Lehmann's bounds on three ¹Σ⁺ levels of CH₂⁶⁺ (line, R = 0.6 bohr)

Two electrons move in the continuum around fixed nuclei: C, H(1) and H(2) lie on a line in that order, with spacing R, where R = 0.6. In atomic units Ĥ = h₁ + h₂ + 1/r₁₂, with h = −∇²/2 − 6/r_C − 1/r_H(1) − 1/r_H(2). Energies omit the nuclear repulsion, 1/0.6 + 6/0.6 + 6/1.2 ≈ 16.667. The point group is C∞v, of whose rotations about the z axis only multiples of 45° are used to sort the states. In the sector ¹Σ⁺ (totally symmetric), the levels are E₀ ≤ E₁ ≤ …, with each multiplet counted once. Enclose the lowest few together.

Energy bounds are rounded outwards (lower ones and ρ down, upper ones up), and certified gaps are rounded up. Heights above E₀ and their percentages come from the printed bounds.

The states of h below −1.58 are counted by the eigenvalues above 1 of its Birman–Schwinger kernel. Expanding that in 1950 Sturmians, with a bound on the rest, shows that eigenvalue number 31 is at most 0.936, so there are only 30: 10×σ + 6×π + 3×δ + φ. Gaussian orbitals |i⟩ approximate those, and 6×σ + 3×π + δ more allow for correlation. Bounds on their residuals prove h ≥ Σ eᵢ|i⟩⟨i| − 1.58(1 − P), where P projects on all 44. These are the main ones used below, with their radius about the centre of charge, their mean inverse distance from each kind of centre (which shows where they sit) and their e:

orbital | √⟨r²⟩ | ⟨1/r_C⟩ | ⟨1/r_H(1)⟩ | ⟨1/r_H(2)⟩ | e
1σ | 0.359 | 5.99 | 1.70 | 0.84 | −20.521
2σ | 0.739 | 1.66 | 2.39 | 1.51 | −7.931
3σ | 1.07 | 1.59 | 0.92 | 0.61 | −5.974
4σ | 1.3 | 1.02 | 1.14 | 1.55 | −4.154
5σ | 1.7 | 0.80 | 0.96 | 0.72 | −3.491
6σ | 2.2 | 0.74 | 0.53 | 0.40 | −2.881
7σ | 2.7 | 0.53 | 0.58 | 0.70 | −2.201

Without repulsion a configuration has its bare energy, the sum of its e. A state with an electron outside P is only known to lie above −20.521 − 1.58 = −22.101, a ceiling on every bound from these orbitals. Bazley's projection restores part of the repulsion: by Cauchy–Schwarz, 1/r₁₂ is at least the operator that is (Q r₁₂ Q)⁻¹ on a set Q of configurations and 0 elsewhere, so that replacement lowers every level.

Alone in Q, a configuration is lifted by 1/⟨r₁₂⟩, which is less than its true ⟨1/r₁₂⟩, while the others stay at their bare energies. The lowest few are:

sector | configuration | bare | ⟨r₁₂⟩ | bare + 1/⟨r₁₂⟩ | ⟨1/r₁₂⟩
¹Σ⁺ | (1σ)² | −20.521 − 20.521 = −41.042 | 0.3649 | −38.30 | 3.75
¹Σ⁺ | 1σ 2σ | −20.521 − 7.931 = −28.452 | 0.8139 | −27.22 | 1.67
¹Σ⁺ | 1σ 3σ | −20.521 − 5.974 = −26.495 | 0.9212 | −25.41 | 1.52
¹Σ⁺ | 1σ 4σ | −20.521 − 4.154 = −24.675 | 1.368 | −23.94 | 1.02
¹Σ⁺ | 1σ 5σ | −20.521 − 3.491 = −24.012 | 1.597 | −23.39 | 0.795
¹Σ⁺ | 1σ 6σ | −20.521 − 2.881 = −23.402 | 1.964 | −22.89 | 0.723
¹Σ⁺ | 1σ 7σ | −20.521 − 2.201 = −22.722 | 2.616 | −22.34 | 0.526

That projection supplies a ρ ≤ Eₙ. Take the lowest n Ritz functions ψ of K correlated Gaussians, with upper bounds λ and residuals r = (Ĥ − λ)ψ. If their matrix of (Ĥ − x)(Ĥ − ρ) has k negative eigenvalues, then at least k levels lie between x and ρ, so Eₙ₋ₖ > x. That is Lehmann's bound. Even with half its kinetic energy, h is certified to stay above −40. So with T the electrons' kinetic energy and any s > 0, Ĥ + c ≥ (T + s)/2 for c = 80 + s/2. Dividing the product by Ĥ + c gives a weighted bound, in which (ρ + c)μ takes the place of ‖r‖² when x is near λ, for a certified μ ≥ 2⟨r|(T + s)⁻¹|r⟩. For comparison, "one by one" estimates the gap from applying that to single functions from the top down, each taking as its ρ the better of the result for the level above and Bazley's bound on it.

¹Σ⁺ has 16·17/2 (σ⊗σ) + 9·10/2 (π⊗π) + 4·5/2 (δ⊗δ) + 1·2/2 (φ⊗φ) = 192 configurations. With Q made from the lowest orbitals:

orbitals | size of Q | E₀ ≥ | E₁ ≥ | E₂ ≥ | E₃ ≥
1 | 1 | −38.302 | −28.452 | −26.495 | −24.675
2 | 3 | −38.260 | −27.194 | −26.495 | −24.675
4 | 4 | −38.252 | −27.191 | −26.495 | −24.675
5 | 7 | −38.200 | −27.187 | −25.360 | −24.675
8 | 13 | −38.186 | −27.135 | −25.356 | −24.012
13 | 22 | −38.176 | −27.116 | −25.352 | −23.884
18 | 47 | −38.159 | −27.103 | −25.307 | −23.850
30 | 83 | −38.150 | −27.098 | −25.292 | −23.850
37 | 134 | −38.056 | −27.030 | −25.216 | −23.792
44 | 192 | −37.690 | −26.946 | −25.126 | −23.733

Take n = 3, ρ = −23.733, s = 20 and c = 90. In brackets is each Ritz value's gap to its weighted lower bound, with both rounded outwards:

K | λ₀ | λ₁ | λ₂ | seconds
12 | −37.375 (2.946) | −26.613 (11.587) | −24.874 (9.903) | 0.3
24 | −37.428 (0.249) | −26.838 (2.102) | −25.051 (2.498) | 0.8
48 | −37.444 (0.034) | −26.886 (0.308) | −25.078 (0.492) | 1.9
96 | −37.4472 (0.0033) | −26.892 (0.031) | −25.082 (0.062) | 5.7
192 | −37.44745 (0.00050) | −26.8929 (0.0039) | −25.0827 (0.0067) | 21
384 | −37.447485 (0.000035) | −26.89304 (0.00054) | −25.08277 (0.00089) | 100

At K = 384, the certified gaps compare with the estimates from the matrix's diagonal alone:

level | ‖r‖²/(ρ − λ) | unweighted gap | μ(ρ + c)/(ρ − λ) | weighted gap | one by one
E₀ | 6.84/13.714485 ≈ 0.50 | 0.51 | 7.00×10⁻⁶·66.267/13.714485 ≈ 3.4×10⁻⁵ | 0.000035 | 4.2×10⁻⁵
E₁ | 6.88/3.16004 ≈ 2.2 | 3.2 | 2.55×10⁻⁵·66.267/3.16004 ≈ 0.00053 | 0.00054 | 0.00091
E₂ | 6.71/1.34977 ≈ 5.0 | 4.0 | 1.78×10⁻⁵·66.267/1.34977 ≈ 0.00087 | 0.00089 | 0.00087

level | leading configurations (uncertified) | best enclosure | height above E₀
E₀ | (1σ)² 99% | [−37.447520, −37.447485] | —
E₁ | 1σ 2σ 97% | [−26.89358, −26.89304] | [10.553905, 10.554480] (±0.0027%)
E₂ | 1σ 3σ 96% | [−25.08366, −25.08277] | [12.363825, 12.364750] (±0.0037%)